⁶⁵Ni in the p3/2–f5/2–p1/2–g9/2 shell model with a Gaussian force

⁶⁵Ni is modelled as nine neutrons outside an inert ⁵⁶Ni core, in the finite basis of the orbits 1p3/2, 0f5/2, 1p1/2 and 0g9/2 at ε = 0, 0.8, 1.1 and 3.5 MeV. They interact only through the force v exp(−r₁₂²/b²), for oscillator orbitals of length b, with v = −24 MeV in spin singlets and −6 MeV in triplets. Bound the ground-state energy E, the lowest of 36,998 levels.

Bounds are rounded outwards (lower ones down, upper ones up). Gaps come from the printed numbers, and each set of other percentages is rounded to sum to 100%, counting any unlisted rest.

Some diagonal elements of the interaction V, in MeV:
p3/2–p3/2, J = 0, 2: −1.55, −0.61
p3/2–f5/2, J = 1…4: −0.30, −0.35, −0.23, −0.78
p3/2–p1/2, J = 1, 2: −0.22, −1.01
f5/2–f5/2, J = 0, 2, 4: −1.44, −0.64, −0.32
f5/2–p1/2, J = 2, 3: −0.69, −0.25
p1/2–p1/2, J = 0: −0.88
Between J = 0 pairs in p3/2, f5/2, p1/2, g9/2, V ≈ [−1.55, −0.44, −0.94, −0.57; −0.44, −1.44, −0.35, −0.92; −0.94, −0.35, −0.88, −0.36; −0.57, −0.92, −0.36, −1.52].

Average over all determinants of (p3/2)⁴ (f5/2)⁵. Pair counts times means of the unrounded V are 6·(−0.768) for p3/2–p3/2, 20·(−0.468) for p3/2–f5/2 and 10·(−0.503) for f5/2–f5/2. With Σε = 4, this centroid gives E ≤ −14.99.

H is the sum over 36 pairs of V + (ε₁ + ε₂)/8, whose lowest eigenvalues are at least −2.882 (J = 0⁺), −1.649 (J = 2⁺), −1.184 (J = 0⁺) and −0.783 (J = 4⁺). So E ≥ 36·(−2.882) ≥ −103.76. By Sasaki's bound one pair state holds at most (9 − 1)/2 = 4 pairs, so filling the multiplets gives E ≥ 4·(−2.882) + 20·(−1.649) + 4·(−1.184) + 8·(−0.783) ≥ −55.51.

Minimizing ⟨H⟩ over two-body density matrices that obey necessary conditions gives a lower bound. Coupled to good angular momentum, the matrix has 65 entries. D, Q and G require ⟨O†O⟩ ≥ 0 for O = aa, a†a† and a†a, and T1 and T2 require ⟨O†O + OO†⟩ ≥ 0 for a†a†a† and a†a†a, in blocks labelled by the rank and parity of O. Where a row's optimum clearly violates a block not yet imposed, one is named.
conditions | blocks, largest size | E ≥ | gap | violated eigenvalue | time
D | 13, 6 | −103.74 | 3898% | G(1⁺): −6.3 | 20 ms
DQ | 26, 6 | −99.72 | 3717% | G(1⁺): −3.5 | 40 ms
DG | 29, 9 | −18.24 | 46% | Q(2⁺): −0.046 | 70 ms
DQG | 42, 9 | −18.21 | 45% | T1(9/2⁻): −0.061 | 90 ms
+T1 | 63, 16 | −18.17 | 43% | T2(7/2⁺): −0.013 | 0.2 s
+T2 | 88, 50 | −18.02 | 36% | – | 1 s
From above, Hartree–Fock (0.2 s) gives −16.62 and diagonalization in the better parity sector (18,521 states, 1 s) gives −17.21. So −18.02 ≤ E ≤ −17.21 MeV, with the lower bound from the +T2 row, whose own certificate isn't printed. Gaps to that upper bound are shares of 2.22 MeV, the trial state's gain below the centroid.

In the trial state, the DQG certificate's squares make up its gap of 1.00 MeV (G 89%, D 9%, Q 2%). Of its 16 G blocks, these matter most. Listed, from unrounded values, are the lowest eigenvalue at the DQ optimum, the MeV lost if the block is dropped, its squares' value in the trial state, and the main transitions in its leading square.
block | eigenvalue | loss | value | transitions
(1⁺) | −3.50 | 2.6 | 0.42 | 87% g9/2→g9/2, 9% p3/2→p3/2
(3⁺) | −3.50 | 0.25 | 0.22 | 94% g9/2→g9/2
(2⁻) | −2.70 | 0.16 | 0.05 | 97% g9/2→f5/2
(3⁻) | −2.70 | 0.10 | 0.04 | 57% g9/2→p3/2, 40% g9/2→f5/2
(4⁻) | −2.70 | 0.053 | 0.04 | 42% g9/2→f5/2, 29% g9/2→p1/2, 27% g9/2→p3/2
(2⁺) | −3.50 | 0.036 | 0.06 | 31% p1/2→p3/2, 31% f5/2→p3/2, 23% f5/2→p1/2
(5⁻) | −2.70 | 0.010 | 0.02 | 62% g9/2→f5/2, 20% g9/2→p1/2, 15% g9/2→p3/2
(4⁺) | −3.50 | 0.0079 | 0.03 | 81% f5/2→p3/2, 16% g9/2→g9/2

The orbits' occupations (uncertified), and the number of pairs in the fullest J = 0 state, with I the total spin:
optimum | p3/2 | f5/2 | p1/2 | g9/2 | pairs | ⟨I²⟩
DQ | 2.00 | 3.00 | 1.00 | 3.00 | 36.00 | −761.3
DQG | 3.83 | 3.25 | 1.74 | 0.18 | 1.60 | 0.0
+T1 | 3.79 | 3.41 | 1.64 | 0.16 | 1.67 | 0.0
+T2 | 3.83 | 3.36 | 1.67 | 0.14 | 1.66 | 0.3
Hartree–Fock | 3.99 | 3.07 | 1.94 | 0 | 1.00 | 8.8
diagonalization | 3.92 | 3.13 | 1.87 | 0.08 | 1.14 | 8.8
The +T2 optimum is still no state, as an odd number of nucleons has ⟨I²⟩ ≥ 3/4.

Neighbouring nuclei, with the same H, have these two lower bounds and upper bound:
nucleus | DQG | +T2 | E ≤
⁶³Ni | −12.33 | −12.21 | −11.35
⁶⁴Ni | −15.14 | −14.99 | −14.94
⁶⁵Ni | −18.21 | −18.02 | −17.21
⁶⁶Ni | −21.55 | −21.34 | −21.27
⁶⁷Ni | −25.06 | −24.67 | −24.08
Removing a neutron from ⁶⁵Ni changes E by 2.22 to 3.08 MeV. E(⁶⁴Ni) + E(⁶⁶Ni) − 2E(⁶⁵Ni) is between −1.91 and −0.17, so ⁶⁵Ni lies above its neighbours' mean.